Sturmian bounds for H₅⁴⁺ as a piece of the face-centred cubic lattice

Nuclei 1–5, each of charge 1, are fixed at (0,1,0), (0,1,2), (1,1,1), (2,0,1) and (2,2,1), in units of 3/√2. An electron in ℝ³, at distances r₁, …, r₅ from them, has H = −½Δ − 1/r₁ − … − 1/r₅ in atomic units. We enclose its ground energy E.

Bounds are rounded outwards (lower ones down, upper ones up), and the ratios Mv/v up for E's lower bound and down for its upper one. Gaps and percentages of −E come from the printed bounds.

The point group D₂d makes the sites within {1,2,4,5} equivalent. The table gives the distances Rᵢⱼ, the potential of the other charges Zⱼ, and ⟨H⟩ (rounded up) in each nucleus's own 1s orbital. Distances, overlaps and matrices are shown rounded, but used unrounded.
site | to 1 | to 2 | to 3 | to 4 | to 5 | Σ Zⱼ/Rᵢⱼ | 1s energy
1 | 0 | 4.24 | 3 | 5.20 | 5.20 | 0.954 | −1.45
3 | 3 | 3 | 0 | 3 | 3 | 1.33 | −1.82
Site 3 gives E ≤ −1.82, and merging all 5 units of charge gives E ≥ −12.5.

In the inner product of −½Δ + k²/2, k/rᵢ = Σₙ Pᵢₙ/n, where Pᵢₙ projects on the n² Sturmians of shell n about site i (hydrogen orbitals, all with exponent k). So H ≥ −k²/2 exactly when K = Σ ZᵢPᵢₙ/n is at most k (Birman–Schwinger). Past shell N, replacing 1/n by 1/(N+1) raises K and gives a lower bound on E, while replacing it by 0 gives an upper bound. As Σₙ Pᵢₙ = 1, either leaves a finite matrix.

For N = 1, K ≤ 2.5 + ½Σ ZᵢPᵢ₁, and that sum's nonzero eigenvalues are those of Mᵢⱼ = S(Rᵢⱼ)Zⱼ, with the overlap S(R) = (1+kR)e^(−kR). For a positive v, the top one lies between the least and greatest (Mv)ᵢ/vᵢ (Collatz–Wielandt). At k = 3.05, S(3) = 0.0011 and the rest are under 0.0005. With v = 1 the greatest ratio is 1.005. So K ≤ 2.5 + 1.005/2 ≤ 3.05, and E ≥ −4.65125.
For the upper bound, K ≥ Σ ZᵢPᵢ₁. At k = 1.23, S(3) = 0.117, S(4.24) = 0.034 and S(5.20) = 0.012. Here are M, with its columns summed over equivalent sites, and a v:
M | 1,2,4,5 | 3 | v | Mv/v
1 | 1.058 | 0.117 | 1 | 1.292
3 | 0.468 | 1 | 2 | 1.234
So K reaches 1.234 ≥ 1.23, and E ≤ −0.75645.

More shells, with k tuned, give these bounds in interval arithmetic. Only functions invariant under D₂d are needed, as the ground state is positive.
N | functions | tail 5/(N+1) | lower | upper | gap/(−E) | time
1 | 2 | 5/2 | −4.51 | −0.78 | 202% | 20 ms
2 | 6 | 5/3 | −2.75 | −1.04 | 93% | 20 ms
3 | 14 | 5/4 | −2.12 | −1.36 | 41% | 20 ms
4 | 27 | 1 | −1.93 | −1.63 | 16% | 20 ms
6 | 74 | 5/7 | −1.868 | −1.817 | 2.8% | 20 ms
8 | 156 | 5/9 | −1.855 | −1.831 | 1.3% | 50 ms
12 | 467 | 5/13 | −1.8484 | −1.8412 | 0.39% | 0.3 s
16 | 1040 | 5/17 | −1.8469 | −1.8436 | 0.18% | 2.4 s
20 | 1955 | 5/21 | −1.8463 | −1.8444 | 0.10% | 7.4 s
From N = 12 to 20 the gap falls like N^−2.6. The upper bound passes site 3's −1.82 by N = 8. An uncertified Ritz calculation in 215 Gaussians gives −1.8455.

A cut only misprices the weight beyond it. Here, uncertified, are the N = 20 trial state's weights ⟨Pᵢₙ⟩ in percent, the Gaussians' ⟨1/rᵢ⟩ = −∂E/∂Zᵢ, and the same derivative of the N = 2 lower bound.
site | n=1 | 2 | 3 | 4 | 5 | 6 | n>6 | ⟨1/rᵢ⟩ | at N=2
1 | 3.0 | 7.4 | 20.9 | 33.6 | 22.6 | 5.1 | 7.4 | 0.346 | 0.945
3 | 62.8 | 26.7 | 6.5 | 2.2 | 0.8 | 0.3 | 0.7 | 0.973 | 1.55
So ⟨−½Δ⟩ ≈ −1.845 + 4×0.346 + 0.973 ≈ 0.51. Cutting only some sites from 12 shells to 2 drops the lower bound from −1.849 to −2.729 for {1,2,4,5} (48% of −E) and −1.859 for {3} (0.54%).

Multiplying every length by t, at N = 12, with the nuclear repulsion U ≥ 2.574/t:
t | E | gap/(−E) | E + U at least
0.25 | [−4.8686, −4.8663] | 0.047% | 5.42
0.5 | [−3.0556, −3.0522] | 0.11% | 2.09
0.75 | [−2.2781, −2.2732] | 0.22% | 1.15
1 | [−1.8484, −1.8412] | 0.39% | 0.725
1.25 | [−1.581, −1.569] | 0.76% | 0.478
1.5 | [−1.401, −1.384] | 1.2% | 0.315
2 | [−1.182, −1.150] | 2.8% | 0.105